The best order of 8 unequal ions on a ring

8 classical particles move on a circle of radius 1: 3 of kind A (charge q = 1), 4 of kind B (charge q = 3) and 1 of kind C (charge q = 6). A pair at chord distance r adds qq′/r. Find the order in the ground state, and enclose its energy E₀.

Bounds, including the cost of other orders, are rounded outwards (lower ones down, upper ones up), and the closest rival's energy down and its slack up. Percentages come from the printed bounds.

Clusters first. Each pair is best off diametrically opposite, which gives AA 3 × 0.5, AB 12 × 1.5, AC 3 × 3, BB 6 × 4.5, BC 4 × 9. So E₀ ≥ 91.5. The sum of a triple's three such pair energies has the minimum (certified as below) AAA 1.732 (×1), AAB 3.954 (×12), AAC 7.158 (×3), ABB 8.437 (×18), ABC 14.895 (×12), BBB 15.588 (×4), BBC 25.733 (×6). Each pair lies in 6 triples, and dividing the total by 6 gives E₀ ≥ 103.00. The 70 clusters of 4, divided by 15, give 112.23. The 56 clusters of 5, divided by 20, give 120.08.

In a fixed cyclic order a pair's angle θ stays between 0 and 2π, and with r = 2 sin(θ/2) its energy has a second derivative of at least (1/8)qq′. Under shifts δ with Σqδ = 0, the pairs' Taylor terms ½ × (1/8)qq′(δ − δ′)² add up to (21/16)Σqδ², as Σq = 21. So trial angles with net torques G (per radian) bound their whole order by E ≥ E_trial − Σ (4/21)G²/q. Take ABABBBAC at 0, 38.64, 75.97, 113.32, 165.34, 217.74, 256.76, 308.48 degrees. For each later particle, a row gives the distance, the pair energy and the torque on that particle, each calculated from the angles.
A₁ | 0.6617, 4.5338613, 6.4661 | 1.2309, 0.8124069, 0.5202 | 1.6708, 1.7954957, 0.5906 | 1.9837, 1.5123593, 0.0973 | 1.8925, 1.5851967, −0.2709 | 1.5678, 0.6378281, −0.2526 | 0.8692, 6.9028603, −7.1524
B₂ | 0.6401, 4.6869974, 6.9375 | 1.2131, 7.4190875, 4.8624 | 1.7875, 5.0348909, 1.2634 | 1.9999, 4.5001388, 0.0177 | 1.8904, 1.5870041, −0.2742 | 1.4162, 12.7101877, −6.3374
A₃ | 0.6404, 4.6845771, 6.9299 | 1.4064, 2.1330797, 1.0783 | 1.8897, 1.5875314, 0.2751 | 2, 0.5000119, −0.0017 | 1.7937, 3.3451001, −0.825
B₄ | 0.8771, 10.2616022, 10.515 | 1.5805, 5.6943142, 2.2077 | 1.8991, 1.5797206, 0.2609 | 1.9825, 9.0793385, −0.6041
B₅ | 0.883, 10.1923904, 10.3568 | 1.4316, 2.0955146, 1.0221 | 1.8974, 9.4865599, 1.5806
B₆ | 0.6679, 4.4914029, 6.3381 | 1.4233, 12.6465187, 6.2421
A₇ | 0.8723, 6.8779942, 7.0949
particle | G | slack
A₁ | 0.0017 | 5.5×10⁻⁷
B₂ | −0.0033 | 6.9×10⁻⁷
A₃ | 0.0011 | 2.3×10⁻⁷
B₄ | 0.0034 | 7.3×10⁻⁷
B₅ | −0.0055 | 1.9×10⁻⁶
B₆ | 0.0062 | 2.4×10⁻⁶
A₇ | −0.0023 | 1.0×10⁻⁶
C₈ | −0.0013 | 5.4×10⁻⁸
The rows' pair energies sum to 17.7800083 + 35.9383064 + 12.2503002 + 26.6149755 + 21.7744649 + 17.1379216 + 6.8779942. The minimum for ABABBBAC is therefore in [138.373963, 138.373972].

trial for ABABBBAC | lower | upper | gap/E₀
equal spacing | 124 | 141 | 12%
equilibrium rounded to 5° | 135.2 | 138.6 | 2.5%
equilibrium rounded to 1° | 138.322 | 138.382 | 0.043%
equilibrium rounded to 0.1° | 138.3730 | 138.3741 | 0.00079%
Measured from the final upper bound, the cluster bounds leave 34%, 26%, 19% and 13%.

The closest rival, ABBABBAC, taken at 0, 38.96, 90.97, 128.3, 165.64, 217.65, 256.61, 308.3, has the torques 0.0004, −0.0048, −0.0028, 0.0041, −0.0015, 0.0029, −0.0033, 0.005, so it can't go below its energy less its slack, 138.37581 − 0.00001 = 138.3758. Certifying all 19 orders (up to rotation and reflection) at their equilibria, in interval arithmetic, took 0.06 s. The table has the lowest 14 and the highest two.
rank | order | spacings, each to the nearest degree | E, at least
1 | ABABBBAC | 39, 37, 37, 52, 52, 39, 52, 52 | 138.373970
2 | ABBABBAC | 39, 52, 37, 37, 52, 39, 52, 52 | 138.37580
3 | AABBBBAC | 25, 37, 52, 52, 52, 39, 52, 50 | 138.4392
4 | ABABBABC | 39, 37, 37, 52, 38, 38, 68, 52 | 138.525
5 | ABABBACB | 37, 37, 37, 52, 39, 52, 68, 38 | 138.538
6 | ABABABBC | 39, 37, 37, 37, 37, 53, 69, 52 | 138.564
7 | AABBBABC | 25, 37, 52, 52, 38, 38, 68, 50 | 138.585
8 | AABBABBC | 25, 37, 52, 37, 37, 53, 68, 50 | 138.614
9 | AABABBBC | 25, 37, 37, 37, 52, 53, 69, 50 | 138.632
10 | AABBBACB | 24, 36, 52, 52, 39, 52, 68, 37 | 138.664
11 | ABABABCB | 37, 37, 37, 37, 38, 68, 68, 38 | 138.705
12 | AABBACBB | 24, 36, 52, 39, 52, 69, 53, 36 | 138.706
13 | AABACBBB | 24, 36, 38, 51, 69, 53, 52, 36 | 138.711
14 | AAABBBBC | 25, 24, 36, 52, 52, 53, 69, 50 | 138.782
18 | AAABBBCB | 24, 23, 36, 52, 53, 69, 68, 36 | 139.058
19 | AAABBCBB | 23, 23, 36, 52, 69, 69, 52, 36 | 139.100
The first equilibrium's energy is at most 138.373971. So 138.373970 ≤ E₀ ≤ 138.373971, and the ground state is ABABBBAC. Any inequivalent order costs at least 0.0018 more, about 0.0013% of E₀.